Exact dimer ground states of a spin-(½, ½, ½, ½, 1) chain with two dimers and a lone spin per cell

Each cell n ∈ ℤ has spins aₙ, bₙ, cₙ, dₙ and fₙ of lengths ½, ½, ½, ½ and 1 (ħ = 1), in that order. With Tₙ = aₙ + bₙ and Uₙ = cₙ + dₙ,

H = D + λV, D = Σₙ [0.5 Tₙ² + 0.5 Uₙ²], V = Σₙ [fₙ·Tₙ₊₁ − cₙ·Tₙ + fₙ·Tₙ + fₙ·Uₙ + 2 cₙ₊₁·Uₙ].

Singlets on these dimers have energy 0. Bracket the range −λ₋ ≤ λ ≤ λ₊ in which no state is lower.

Bounds are rounded outwards (lower ones down, upper ones up), but values after ≈ are rounded to the nearest. Percentages come from the printed bounds.

If C is a spin, or a sum of spins, outside a dimer of total spin T, and has length at most ℓ, then −r T²/2 ≤ C·T ≤ ℓ T²/2, with r = 1 for ℓ = ½ and ℓ + 1 otherwise, the triplet being the worst case. H ≥ 0 as long as each dimer's term in D pays for its terms in λV.

For λ > 0, the terms of V, grouped by dimer, obey (fₙ₋₁ + fₙ)·Tₙ − cₙ·Tₙ ≥ −(3 + 1/2) Tₙ²/2 and (fₙ + cₙ₊₁)·Uₙ + cₙ₊₁·Uₙ ≥ −(5/2 + 1) Uₙ²/2, so λ₊ ≥ 2/7. H is also the sum of the translates of

0.5 T₂² + 0.475 U₁² + 0.025 U₂² + λ[f₁·T₂ − c₂·T₂ + f₂·T₂ + 0.95 f₁·U₁ + 0.05 f₂·U₂ + 2 c₂·U₁],

which on c₁…f₂ first turns negative at |λ| = 0.2911 for total spin 0, 0.2906 for 1, 0.2996 for 2 and 0.6219 for 3 (and no sooner for any other), so λ₊ ≥ 0.29.

Any state with ⟨λV⟩ < 0 wins once |λ| > ⟨D⟩/|⟨V⟩|. Trial states that gained little or nothing are left out. As a product state that repeats every two cells, couple a₁ with b₁ to a singlet, so that ⟨a₁·b₁⟩ = −3/4; likewise c₁ with d₁; likewise c₂ with d₂; couple f₁ with a₂ to total spin ½, pointing up, so that ⟨f₁·a₂⟩ = −1, ⟨fᶻ₁⟩ = 2/3 and ⟨aᶻ₂⟩ = −1/6; likewise f₂ with b₂, pointing up. Per cell this has ⟨D⟩ = 7/18 and ⟨V⟩ = −10/9, so λ₊ ≤ 7/20 ≈ 0.3500. The best state of a finite run, with singlets and unpolarized lone spins elsewhere, gives λ₊ ≤ 0.3209 on f₁…f₂ (total spin 1), 0.3196 on f₁…d₃ (1) and 0.3187 on f₁…f₃ (0). The shares printed above for c₁…f₂ are rounded, so its optimized bound below is higher. Sharing each term among its copies in a cluster, equally or optimally, gives these lower bounds on λ₊:

best cluster tried of each length | equal shares | optimized | short of 0.3187 by | time
c₁…f₂ | 0.255 | 0.291 | 8.7% | 0.07 s
f₁…c₃ | 0.212 | 0.292 | 8.4% | 0.1 s
d₁…c₃ | 0.212 | 0.292 | 8.4% | 0.4 s
c₁…c₃ | 0.211 | 0.306 | 4.0% | 2 s

So 0.306 ≤ λ₊ ≤ 0.3187. The lower bound comes from the row c₁…c₃, and the upper from the finite run f₁…f₃, by separate certificates that are not printed.

For λ < 0, the terms of −V, grouped by dimer, obey cₙ·Tₙ − (fₙ₋₁ + fₙ)·Tₙ ≥ −(1 + 2) Tₙ²/2 and −(fₙ + cₙ₊₁)·Uₙ − cₙ₊₁·Uₙ ≥ −(3/2 + 1/2) Uₙ²/2, so λ₋ ≥ 1/3. H is also the sum of the translates of

0.5 T₂² + 0.18 U₁² + 0.32 U₂² + λ[f₁·T₂ − c₂·T₂ + f₂·T₂ + f₂·U₂ + 2 c₂·U₁],

which on c₁…f₂ first turns negative at |λ| = 0.4321 for total spin 1, 0.4293 for 2, 0.4306 for 3 and 0.4803 for 4 (and no sooner for any other), so λ₋ ≥ 0.429.

As a product state that repeats every two cells, couple b₁ + d₁ (spin 1) with c₁ to total spin ½, pointing up, so that, for example, ⟨b₁·c₁⟩ = −1/2, ⟨bᶻ₁⟩ = 1/3 and ⟨cᶻ₁⟩ = −1/6; couple a₂ with b₂ to a singlet, so that ⟨a₂·b₂⟩ = −3/4; likewise c₂ with d₂; point a₁, f₁, f₂ up. Per cell this has ⟨D⟩ = 7/12 and ⟨V⟩ = 29/24, so λ₋ ≤ 14/29 ≈ 0.4828. Finite runs give λ₋ ≤ 0.4498 on f₁…f₂ (total spin 3), 0.4429 on f₁…d₃ (3) and 0.4423 on f₁…f₃ (4). The shares printed above for c₁…f₂ are rounded, so its optimized bound below is higher. Clusters give these lower bounds on λ₋:

best cluster tried of each length | equal shares | optimized | short of 0.4423 by | time
c₁…f₂ | 0.404 | 0.430 | 2.8% | 0.07 s
a₁…d₂ | 0.314 | 0.4340 | 1.9% | 0.1 s
f₁…d₃ | 0.309 | 0.4362 | 1.4% | 0.5 s
f₁…f₃ | 0.404 | 0.4366 | 1.3% | 6 s

So 0.4366 ≤ λ₋ ≤ 0.4423. The lower bound comes from the row f₁…f₃, and the upper from the finite run f₁…f₃, by separate certificates that are not printed.